Weighted clusters for the spin-1/2 XY model on the simple cubic lattice, Δ = 0

Spins 1/2 sit on the infinite simple cubic lattice. Its 3D cell has one site (A), and A(1,0,0) is A shifted by (1,0,0) cells. Each cell's three bonds are equivalent, with J = 1: A–A(1,0,0), A–A(0,1,0), A–A(0,0,1).
H = Σ J (SˣᵢSˣⱼ + SʸᵢSʸⱼ + Δ SᶻᵢSᶻⱼ) counts each bond once, with Δ = 0 and ħ = 1. Bound the ground-state energy per site, e.

Bounds are rounded outwards (lower ones down, upper ones up). Gaps and percentages come from the printed numbers.

Let t be the mean of ⟨SˣSˣ + SʸSʸ⟩ over the bonds and z that of ⟨SᶻSᶻ⟩ over the bonds. Then e = 3t. One bond splits by its total Sᶻ, with levels −0.5, 0.5, 0. Term by term, e ≥ −3 × 0.5 = −1.5000.

Any state bounds e from above. These repeat a unit along the given cell vectors, perhaps with commuting or disjoint gates on top, so that interval arithmetic can evaluate them on the infinite lattice.
optimized unit | repeated by | e ≤
two unentangled spins | (1,1,0) (1,0,1) (0,1,1) | −0.75 + 10⁻⁶
two spins with 6 commuting gates exp(−iθSᶻSᶻ), one a bond, in local axes | (1,1,0) (1,0,1) (0,1,1) | −0.7864
one 16-site cluster | (2,−2,0) (1,1,2) (1,1,−2) | −0.7728
one 16-site cluster joined by four 4-site gates | (2,−2,0) (1,1,2) (1,1,−2) | −0.7824

For Anderson's cluster bound, spread one cell's total couplings, 3 for t and 0 for z, over the matching terms in a cluster, to make an operator W. Averaged over its symmetry copies, ⟨W⟩ = e in the ground state, so e ≥ λ for its lowest eigenvalue λ. The weights can be tuned, and other terms added with weights that cancel over equivalent places, since neither changes that average. These are six of 35 clusters tried with tuned weights, each the best trade-off of bound and simplicity in its size range, except III, picked as a weaker contrast:
I, A with four of its six neighbours: A, A(0,1,0), A(0,−1,0), A(0,0,1), A(0,0,−1)
II, A with its six neighbours: A, A(1,0,0), A(−1,0,0), A(0,1,0), A(0,−1,0), A(0,0,1), A(0,0,−1)
III, a hexagon with two of its 20 neighbours: A, A(1,0,0), A(1,1,0), A(1,1,1), A(0,1,1), A(0,0,1), A(0,1,0), A(1,0,1)
IV, A with its six neighbours and two further sites: A, A(−1,0,0), A(1,0,0), A(−2,0,0), A(2,0,0), A(0,1,0), A(0,−1,0), A(0,0,1), A(0,0,−1)
V, a bond with its ten neighbours: A, A(1,0,0), A(−1,0,0), A(2,0,0), A(0,1,0), A(0,−1,0), A(0,0,1), A(0,0,−1), A(1,1,0), A(1,−1,0), A(1,0,1), A(1,0,−1)
VI, a bond with its ten neighbours and two further sites: A, A(1,0,0), A(−1,0,0), A(2,0,0), A(−2,0,0), A(3,0,0), A(0,1,0), A(0,−1,0), A(0,0,1), A(0,0,−1), A(1,1,0), A(1,−1,0), A(1,0,1), A(1,0,−1)

The table has certified lower bounds on e, with the number of free weights in brackets. The gap is from a row's best bound to the best trial state's energy, relative to that energy's magnitude, 0.7864.
cluster | sites | bonds | equal weights | tuned weights | added pair terms | added four-site terms | gap | seconds
I | 5 | 4 | −0.9186 | none free | none free | none free | 17% | <0.1
II | 7 | 6 | −0.8661 | none free | none free | none free | 10% | 0.2
III | 8 | 12 | −0.9076 | none free | none free | none free | 15% | 0.4
IV | 9 | 8 | −0.9187 | −0.8571 (4) | −0.8487 (10) | −0.8487 (42) | 7.9% | 2
V | 12 | 15 | −0.8806 | −0.8315 (6) | −0.8312 (14) | not run | 5.7% | 3
VI | 14 | 17 | −0.9059 | −0.8294 (8) | −0.8249 (22) | not run | 4.9% | 14
On VI, tuned weights close 64% of the gap from −0.9059 and added pair terms 3.8%. The 7 sites of II beat the 8 of III by 0.0415.

Number the sites of V from 1 to 12. Each row's terms share its weight evenly.
for | terms | equal weight | mean in a ground state of that W | tuned weight
t | 1–2 | 0.2 | −0.254 | 1.82
t | 1–3, 2–4 | 0.4 | −0.306 | 0.19
t | 1–5, 1–6, 1–7, 1–8, 2–9, 2–10, 2–11, 2–12 | 1.6 | −0.255 | 1.25
t | 5–9, 6–10, 7–11, 8–12 | 0.8 | −0.375 | −0.26
z | 1–2 | 0 | −0.025 | −1.5
z | 1–3, 2–4 | 0 | −0.060 | 0.35
z | 1–5, 1–6, 1–7, 1–8, 2–9, 2–10, 2–11, 2–12 | 0 | −0.037 | 0.85
z | 5–9, 6–10, 7–11, 8–12 | 0 | −0.129 | 0.3
Equal weights let t be −0.375 on 5–9 but −0.254 on the equivalent 1–2. Tuning gives these two terms the weights −0.065 and 1.8, and both means become −0.277 in a mixture of the tuned W's lowest states. For total Sᶻ = 0, 1, 2, 3, 4, W's lowest levels are −0.8316, −0.8278, −0.8156, −0.7920, −0.7504, and no other sector goes below the least of them. With these rounded weights, interval Cholesky factorization proves W ≥ −0.8316, so e ≥ −0.8316. The table's −0.8315 comes from a separate certificate, with the weights tuned to seven decimals.

That optimum still tells apart operators that the lattice makes equivalent. Added terms equalize the set below, the best of up to four tried, using two of the eight further free weights.
added terms | mean beforehand | weight
SˣSˣ + SʸSʸ on 1–9, 1–10, 1–11, 1–12, 2–5, 2–6, 2–7, 2–8 | 0.259 | −0.3747
SˣSˣ + SʸSʸ on 3–5, 3–6, 3–7, 3–8, 4–9, 4–10, 4–11, 4–12 | 0.261 | 0.3718
SˣSˣ + SʸSʸ on 5–7, 5–8, 6–7, 6–8, 9–11, 9–12, 10–11, 10–12 | 0.261 | 0.0029
The eight earlier weights are now 1.0188, 0.9898, 1.2457, −0.2543, −0.5882, −0.5565, 0.8556, 0.2891. With this rounding, W ≥ −0.8313, so e ≥ −0.8313, a gain of 0.0003. The table's −0.8312 comes from a separate certificate, with all 14 free weights tuned to seven decimals.

The best lower bound is the table's entry for VI with added pair terms, whose certificate isn't printed. So −0.8249 ≤ e ≤ −0.7864, which is 0.0364 to 0.0749 below the unentangled state's −0.75. Quantum Monte Carlo on 1000 sites at temperature 1/40 gives an uncertified −0.7925 ± 0.0002, 84% of the way from the lower bound to the upper.
uncertified mean | optimum of cluster VI | best trial state | difference × coefficient in e
t | −0.2750 | −0.2621 | 0.0387
z | −0.0321 | −0.0236 | 0.0000
The last column adds up to 0.0387, which differs from cluster VI's gap of 0.0385 owing to rounding.

Retuning cluster V, without added terms, at other values of Δ gives these bounds, beside its uncertified means:
Δ | e ≥ | t | z
−0.6 | −0.7800 | −0.28 | −0.03
−0.4 | −0.7950 | −0.28 | −0.03
−0.2 | −0.8124 | −0.28 | −0.03
0.2 | −0.8529 | −0.28 | −0.04
0.4 | −0.8775 | −0.27 | −0.04
0.8 | −0.9454 | −0.26 | −0.07
Used as a trial state at another Δ, the original ground state has energy e + (3z)(Δ), which can't be below that row's bound. Since e ≤ −0.7864, Δ = 0.8 gives z ≥ (−0.9454 + 0.7864)/2.4 ≥ −0.067 and Δ = −0.6 gives z ≤ (−0.7800 + 0.7864)/(−1.8) ≤ −0.003.